A moment hierarchy for spins 5/2 on a polyhedron of 12 triangles and 6 quadrilaterals

All 14 sites have spin s = 5/2. H = Σ J Sᵢ·Sⱼ over 30 bonds:
J = 1 on the path 1–2–…–14, 1–6, 1–9, 2–4, 2–6, 2–9, 3–10, 3–11, 4–14, 5–7, 5–14, 6–9, 7–13, 8–10, 8–13, 11–13, 11–14, 12–14
It has 7.8×10¹⁰ states and 12 site symmetries. Enclose its ground-state energy E₀.

Bounds are rounded outwards (lower ones down, upper ones up). Gaps and percentages come from the printed bounds.

Luttinger–Tisza. As a matrix, J + diag(μ) ⪰ 0 for μ = 1 on {1,12} and 2 on {2…11,13,14}. Then H + ½Σ μSᵢ² is a sum of squares, and E₀ ≥ −½Σ μ s(s+1) = −½(2×1×8.75 + 12×2×8.75) ≥ −113.750. With s² instead, unentangled states have ⟨H⟩ ≥ −81.250.

Or split H into solvable pieces and their symmetry images, and add up the minima. S(A) sums the spins on the sites A:
  0.5 S(1,2,6,9)² ≥ 0; likewise S(11,12,13,14)²
  0.5 S(2,3,4)² ≥ 0.5×(1/2)×(3/2) = 0.375; likewise S(3,10,11)², S(4,5,14)², S(5,6,7)², S(7,8,13)² and S(8,9,10)²
Subtract the squares' s(s+1) terms, 13×8.75 = 113.75. So E₀ ≥ 6×0.375 − 113.75 = −111.5. Luttinger–Tisza's optimum would make 0.5 S(2,3,4)² ≈ 0.00, below its minimum.

From above, couple spins of sizes a and b to c (a ⊗ b → c), step by step. In a coupled state Sᵢ acts as gᵢS(A) (projection theorem), with g = 1 at first. Joining A to B adds the energy K times the product S(A)·S(B), where K = Σ J gᵢgⱼ over the bonds between them:
  Align S(2,5,10) to 15/2: g = 1/3.
  Align S(3,14) to 5: g = 1/2.
  Align S(4,11) to 5: g = 1/2.
  Align S(6,8) to 5: g = 1/2.
  Align S(7,9) to 5: g = 1/2.
  S(6,8) with S(7,9), 5 ⊗ 5 → 3: product (12 − 30 − 30)/2 = −24, K = 4×1×(1/2)×(1/2) = 1, energy −24; g scales by 1/2 and 1/2.
  S₁₂ with S₁₃, 5/2 ⊗ 5/2 → 3: product (12 − 8.75 − 8.75)/2 = −2.75, K = 1, energy −2.75; g scales by 1/2 and 1/2.
  S(3,14) with S(4,11), 5 ⊗ 5 → 5: product (30 − 30 − 30)/2 = −15, K = 4×1×(1/2)×(1/2) = 1, energy −15; g scales by 1/2 and 1/2.
  S(3,4,11,14) with S(6,7,8,9), 5 ⊗ 3 → 8: product (72 − 30 − 12)/2 = 15, K = 0, energy 0; g scales by (30 + 15)/72 = 5/8 and 3/8.
  S₁ with S(3,4,6,7,8,9,11,14), 5/2 ⊗ 8 → 21/2: product (120.75 − 8.75 − 72)/2 = 20, K = 2×1×(3/32) = 0.1875, energy 3.75; g scales by (8.75 + 20)/120.75 = 5/21 and 16/21.
  S(1,3,4,6,7,8,9,11,14) with S(12,13), 21/2 ⊗ 3 → 15/2: product (63.75 − 120.75 − 12)/2 = −34.5, K = 2×1×(1/14)×(1/2) + 4×1×(5/42)×(1/2) = 13/42, energy −299/28; g scales by (120.75 − 34.5)/63.75 = 23/17 and −6/17.
  S(1,3,4,6,7,8,9,11,12,13,14) with S(2,5,10), 15/2 ⊗ 15/2 → 0: product (0 − 63.75 − 63.75)/2 = −63.75, K = 1×(115/357)×(1/3) + 6×1×(115/714)×(1/3) + 6×1×(23/238)×(1/3) = 667/1071, energy −3335/84.
So E₀ ≤ −24 − 2.75 − 15 + 3.75 − 299/28 − 3335/84 = −1856/21, with S = 0.

Matrix-product states of spin 1 keeping 10, 30, 100 and 300 multiplets (46 s) certify E₀ ≤ −92.588, −94.778, −95.850 and −96.163. From below, minimize ⟨H⟩ over moments that obey ⟨O†O⟩ ≥ 0 for O in a growing span of operators, and two commutator conditions that any ground state meets. Quadratics are Sᵢ·Sⱼ, Sᵢ×Sⱼ and the symmetric traceless tensors SᵢᵃSⱼᵇ (also with i = j). Gaps are relative to the best trial energy, −96.163:
  the identity and the 14 spins, which is Luttinger–Tisza with the best μ (13 moments, <0.1 s): E₀ ≥ −113.750, gap 18%
  + quadratics on the 30 bonds (170 moments, 0.1 s): E₀ ≥ −102.518, gap 6.6%
  + quadratics on 78 pairs within distance 2 (404 moments, 0.5 s): E₀ ≥ −102.099, gap 6.2%
  + quadratics on all 91 pairs (412 moments, 0.6 s): E₀ ≥ −101.753, gap 5.8%
  + ⟨[H, Sᵢ·Sⱼ×Sₖ]⟩ = 0 (412 moments, 0.5 s): E₀ ≥ −101.544, gap 5.6%
  + ⟨[O†, [H, O]]⟩ ≥ 0 (412 moments, 2 s): E₀ ≥ −100.614, gap 4.6%
  + Sᵢ(Sⱼ·Sₖ) and Sᵢ·Sⱼ×Sₖ on connected sites (3229 moments, 20 s): E₀ ≥ −98.723, gap 2.7%
So −7.0517 ≤ E₀/14 ≤ −6.8687. Entanglement gains at least −81.25 + 96.163 = 14.913, and the enclosure's width, 2.56, is 17% of that.

The quadratics gain 11.997 in reaching −101.753. That bound falls to −103.653 (16% of the gain lost) without Sᵢ·Sⱼ, falls to −113.635 (99% of the gain lost) without Sᵢ×Sⱼ and falls to −101.850 (under 1% of the gain lost) without the tensors.

Uncertified mean ⟨Sᵢ·Sⱼ⟩ in the last relaxation (trial state in brackets), for 73 of the 91 pairs:
  distance 1: −2.82 (−3.10) on 6 pairs like 1–2, −3.79 (−3.42) on 12 pairs like 2–3, −2.36 (−2.05) on 6 pairs like 2–6, −3.68 (−4.03) on 6 pairs like 3–4
  distance 2: 1.03 (0.73) on 12 pairs like 1–3, 1.76 (1.75) on 12 pairs like 2–5, 0.41 (0.23) on 12 pairs like 2–7
  distance 3: −1.96 (−1.94) on 6 pairs like 1–11
  distance 4: 5.36 (4.70) on 1–12
The pieces' gap of 16% arises as the trial state's unrounded correlations give 0.5 S(1,2,6,9)² ≈ 2.0 against 0 and 0.5 S(2,3,4)² ≈ 2.3 against 0.375.

With ⟨H⟩ at most the trial energy, quadratics and commutators certify that in any ground state ⟨Sᵢ·Sⱼ⟩, averaged over the 6 pairs like 2–6, is in [−3.81, 0.19], which leaves its sign open. Likewise S(S+1) ≤ 45.6, so the total spin is at most 6.